Two-sided bounds on the π ionization energies of OHCHCHCHCHBH₂

C₄H₇BO is the planar all-trans zigzag OH–CH–CH–CH–CH–BH₂, numbered 1 to 6 in that order. Its chain bonds lie in the yz plane at ±30° to +y, with the even atoms towards +z, and all its angles are 120°, with the zigzag continued by the H on O1. It has O1–C2 = 1.34, C2–C3 = 1.36, C3–C4 = 1.44, C4–C5 = 1.37, C5–B6 = 1.53, O–H = 0.97, C–H = 1.09 and B–H = 1.19 Å. Ĥ is the Coulomb Hamiltonian of 6 π electrons (38 more are frozen) in 6 orbitals: π₁² π₂² π₃² of Hartree–Fock (RHF) in cc-pVDZ, and the 3 virtual π combinations closest to the STO-3G space. Its rounded integrals define a finite-basis problem, not the continuum one. Energies are in eV, with totals counted from E(RHF) = −255.055 Eh. The Fock levels are π₁ −16.23 (75% on O1), π₂ −11.74 (34% on C4), π₃ −8.19 (33% on C5), π₄ 4.12 (35% on B6), π₅ 8.16 (37% on B6) and π₆ 11.19 (31% on C5). Percentages are uncertified weights of orbitals on atoms and, below, of vectors in excitations i → a of the RHF determinant (only the largest are listed).

ψ is the lowest of 175 ¹A′ states (in Cs). Bound the vertical ionization energies I₁ ≤ I₂ ≤ …, counted within each symmetry, to ²A″ states of C₄H₇BO⁺ in the same orbitals, with trial spaces of up to n + 1 holes and n particles (1h, 2h1p, …) and sharp floors under higher levels. Bounds are rounded outwards. Widths are taken from the printed bounds; other table entries, intermediate steps and diagnostics use unrounded values.

As exceptions, the intervals for I + ε and comparisons between bounds come from the printed numbers. In the tables, the Ritz value θ₁ is an upper bound, and so is rounded up.

A converged Temple bound fixes ψ's energy at −1.2611. Counted from there, Ritz values θ_j are upper bounds on I_j. Let W be the Gram matrix of their residuals, with W₁₁ = σ₁². Let β_m be level m + 1, rounded down after an untimed diagonalization and proved by a Cholesky factorization, so that I_(m+1) ≥ β_m. If θ_m < β_m, the eigenvalues of the m×m matrix θ_j δ_jk − W_jk/√((β_m − θ_j)(β_m − θ_k)) are lower bounds on I₁ to I_m (Lehmann; Temple for m = 1).

²A″ has 210 states, beginning with 93% π₃ hole, 79% π₂ hole, 61% π₃² → π₄ and 77% π₁ hole, and β₁ = 11.20, β₂ = 14.07 and β₃ = 14.78. The bare π₃ hole has θ = 8.192 + 1.261, and 36% of its variance is from 2h1p terms; its largest part is 16% π₂ π₃ → π₄. At 2h1p, θ₁ = 8.876, θ₂ = 11.811, W₁₁ = 13.67, W₂₂ = 12.56 and |W₁₂| = 1.721. Temple gives I₁ ≥ 8.876 − 13.67/(11.20 − 8.876) ≈ 2.99. For m = 2 the diagonal is 8.876 − 13.67/5.194 = 6.24 and 11.811 − 12.56/2.259 = 6.25, and the coupling 1.721/√(5.194×2.259) = 0.502, so I₁ ≥ 5.74 and I₂ ≥ 6.75.
space | size | ms | θ₁ | σ₁ | I₁ ≥ (m = 1) | I₁ ≥ (m = 2) | I₁ ≥ (m = 3) | I₂ without β₁
1h | 3 | 0.5 | 9.46 | 4.62 | −2.76 | −9.80 | – | [4.88, 13.01]
2h1p | 30 | 0.6 | 8.88 | 3.70 | 2.99 | 5.74 | – | [6.75, 11.82]
3h2p | 105 | 1 | 8.33 | 0.861 | 8.07 | 8.19 | 5.19 | [10.86, 11.24]
4h3p | 180 | 2 | 8.313 | 0.411 | 8.253 | 8.282 | 8.284 | [11.156, 11.207]
5h4p | 207 | 3 | 8.3092 | 0.0206 | 8.3090 | 8.3091 | 8.3091 | [11.2031, 11.2032]
At 4h3p, m = 3 is 2.1 times as tight as Temple. At 3h2p, m = 3 is 12 times looser than Temple.

The best bounds, including those from β, compare with Koopmans' theorem (ε is the Fock level, as rounded) as follows, for the distinct tabulated levels enclosed to within 2 eV:
state | largest part | I | width/I | Koopmans' −ε | I + ε
1 ²A″ | 93% π₃ hole | [8.3091, 8.3092] | 0.0012% | 8.19 | [0.1191, 0.1192]
2 ²A″ | 79% π₂ hole | [11.2031, 11.2032] | 0.00089% | 11.74 | [−0.5369, −0.5368]